Quantum energy of scalar vibrations on the star (3.12.12) lattice with two types of bond at T = 1/10

The infinite star (3.12.12) lattice has sites A to F in each cell (r₁,r₂). With a bare letter meaning cell 0, the bonds of type 1 are the translates of A–B, A–C, B–C, D–E, D–F and E–F; those of type 2 are the translates of A–F(0,−1), B–E(−1,0) and C–D. Each site has one displacement u, with mass 4 on A and 1 on B, C, D, E, F. Bonds have energy ½κ(u − u′)², with κ = 3 on type 1 and 1 on type 2. With ħ and Boltzmann's constant 1, bound W, the excess of the quantum over the classical mean energy per mode.

Bounds are rounded outwards (lower ones down, upper ones up), and the gaps between them come from the printed numbers. The factor by which the site weights grow is rounded up to a multiple of 1/2.

W is the mean of g = T(y coth y − 1), y = 5√x, over the eigenvalues x = ω² of D, the matrix of force constants with each row divided by the mass of its site. As a sum of 2Tx/(x + ν²) over Matsubara frequencies ν, g(x) has derivatives of alternating sign. The absolute entries of D map the site weights (1, 3, 3, 7, 7, 7) to (8, 40, 40, 94, 94, 92), at most 27/2 times as much, so x ≤ 27/2.

Site A has two springs of 3 to mass 1 and one spring of 1 to mass 1, so Dᵢᵢ = 7/4 and (D²)ᵢᵢ = (7/4)² + 2×9/4 + 1/4 = 125/16.
Each of the two sites B and C has one spring of 3 to mass 4, one spring of 3 to mass 1 and one spring of 1 to mass 1, so Dᵢᵢ = 7 and (D²)ᵢᵢ = 7² + 9/4 + 9 + 1 = 245/4.
Each of the two sites D and E has two springs of 3 to mass 1 and one spring of 1 to mass 1, so Dᵢᵢ = 7 and (D²)ᵢᵢ = 7² + 2×9 + 1 = 68.
Site F has two springs of 3 to mass 1 and one spring of 1 to mass 4, so Dᵢᵢ = 7 and (D²)ᵢᵢ = 7² + 2×9 + 1/4 = 269/4.

For k = 0, 1, …, the moments mₖ = ⟨xᵏ⟩ begin 1, 49/8, 1779/32, 69089/128, 2754299/512, 111426489/2048. The means of (27/2 − x)xᵏ begin 59/8, 867/32, 26977/128, 976507/512, 37305657/2048.

A Gauss, Radau or Lobatto rule replaces the spectrum by a few weighted nodes with the same moments up to order K, fixing none, one or both ends of x's range as nodes. The others are the roots of a polynomial that is orthogonal under the weight which vanishes at those ends. The rule integrates a Hermite interpolant of g, whose remainder has one sign, so rules with a node at 0 give lower bounds and the others upper bounds.
K = 1: Lobatto gives (59/108) g(0) + (49/108) g(27/2), so W ≥ 0.788.
   Gauss gives g(49/8), so W ≤ 1.138.
K = 2: Radau gives 0.3252 g(0) + 0.6748 g(1779/196), so W ≥ 0.949.
   Radau gives 0.7505 g(867/236) + 0.24946 g(27/2) ≈ 0.6442 + 0.4333, so W ≤ 1.078.
K = 3: Lobatto gives 0.2883 g(0) + 0.6088 g(7.779) + 0.10291 g(27/2) ≈ 0 + 0.7881 + 0.1788, so W ≥ 0.966.
   Gauss, from the roots of 4628x² − 51007x + 55130, gives 0.42850 g(1.2147) + 0.57150 g(9.8067) ≈ 0.193 + 0.838, so W ≤ 1.031.
K = 4: Radau, from the roots of 22052x² − 301283x + 791300, gives 0.2172 g(0) + 0.2730 g(3.548) + 0.50982 g(10.115) ≈ 0 + 0.2298 + 0.7597, so W ≥ 0.989.
   Radau, from the roots of 1679908x² − 17112427x + 14859130, gives 0.3950 g(0.9585) + 0.56683 g(9.2280) + 0.03820 g(27/2) ≈ 0.1539 + 0.8043 + 0.0664, so W ≤ 1.025.
K = 5: Lobatto, from the roots of x² − 12.620x + 27.776, gives 0.1965 g(0) + 0.25807 g(2.840) + 0.52997 g(9.780) + 0.015475 g(27/2) ≈ 0 + 0.1916 + 0.7757 + 0.0269, so W ≥ 0.994.
   Gauss, from the roots of 1375160x³ − 22921406x² + 94901579x − 49238610, gives 0.3304 g(0.6037) + 0.2149 g(5.751) + 0.454704 g(10.3134) ≈ 0.0954 + 0.2362 + 0.6847, so W ≤ 1.017.

Gaps are relative to the last row's midpoint, W ≈ 1.01, and some odd K are skipped.
K | W ≥ | W ≤ | gap/W
6 | 1.003 | 1.016 | 1.3%
7 | 1.0064 | 1.0141 | 0.76%
8 | 1.0090 | 1.0136 | 0.46%
10 | 1.0097 | 1.0114 | 0.17%
12 | 1.01088 | 1.01124 | 0.036%
14 | 1.01095 | 1.01111 | 0.016%
16 | 1.010989 | 1.011066 | 0.0076%
18 | 1.011017 | 1.011051 | 0.0034%
20 | 1.011020 | 1.011035 | 0.0015%
These rules and 20 exact moments took 0.2 s. The Wigner–Kirkwood series begins with about 5.104 − 77.21 + 1785 − 44473 ≈ −42760, with growing terms. Over a range of T, K = 8 gives:
T | W ≥ | W ≤
2/5 | 0.760781 | 0.760789
1/5 | 0.91951 | 0.92018
1/10 | 1.0090 | 1.0136
1/20 | 1.0548 | 1.0634
1/40 | 1.077 | 1.089

The derivatives of √x and ln x alternate too, so the K = 20 rules put the zero-point energy per mode at 1.1088 ≤ ⟨ω⟩/2 ≤ 1.1099. For the classical free energy T⟨ln(ω/T)⟩ they give only the upper bound 0.2893, since the lower rule has a node at ω = 0.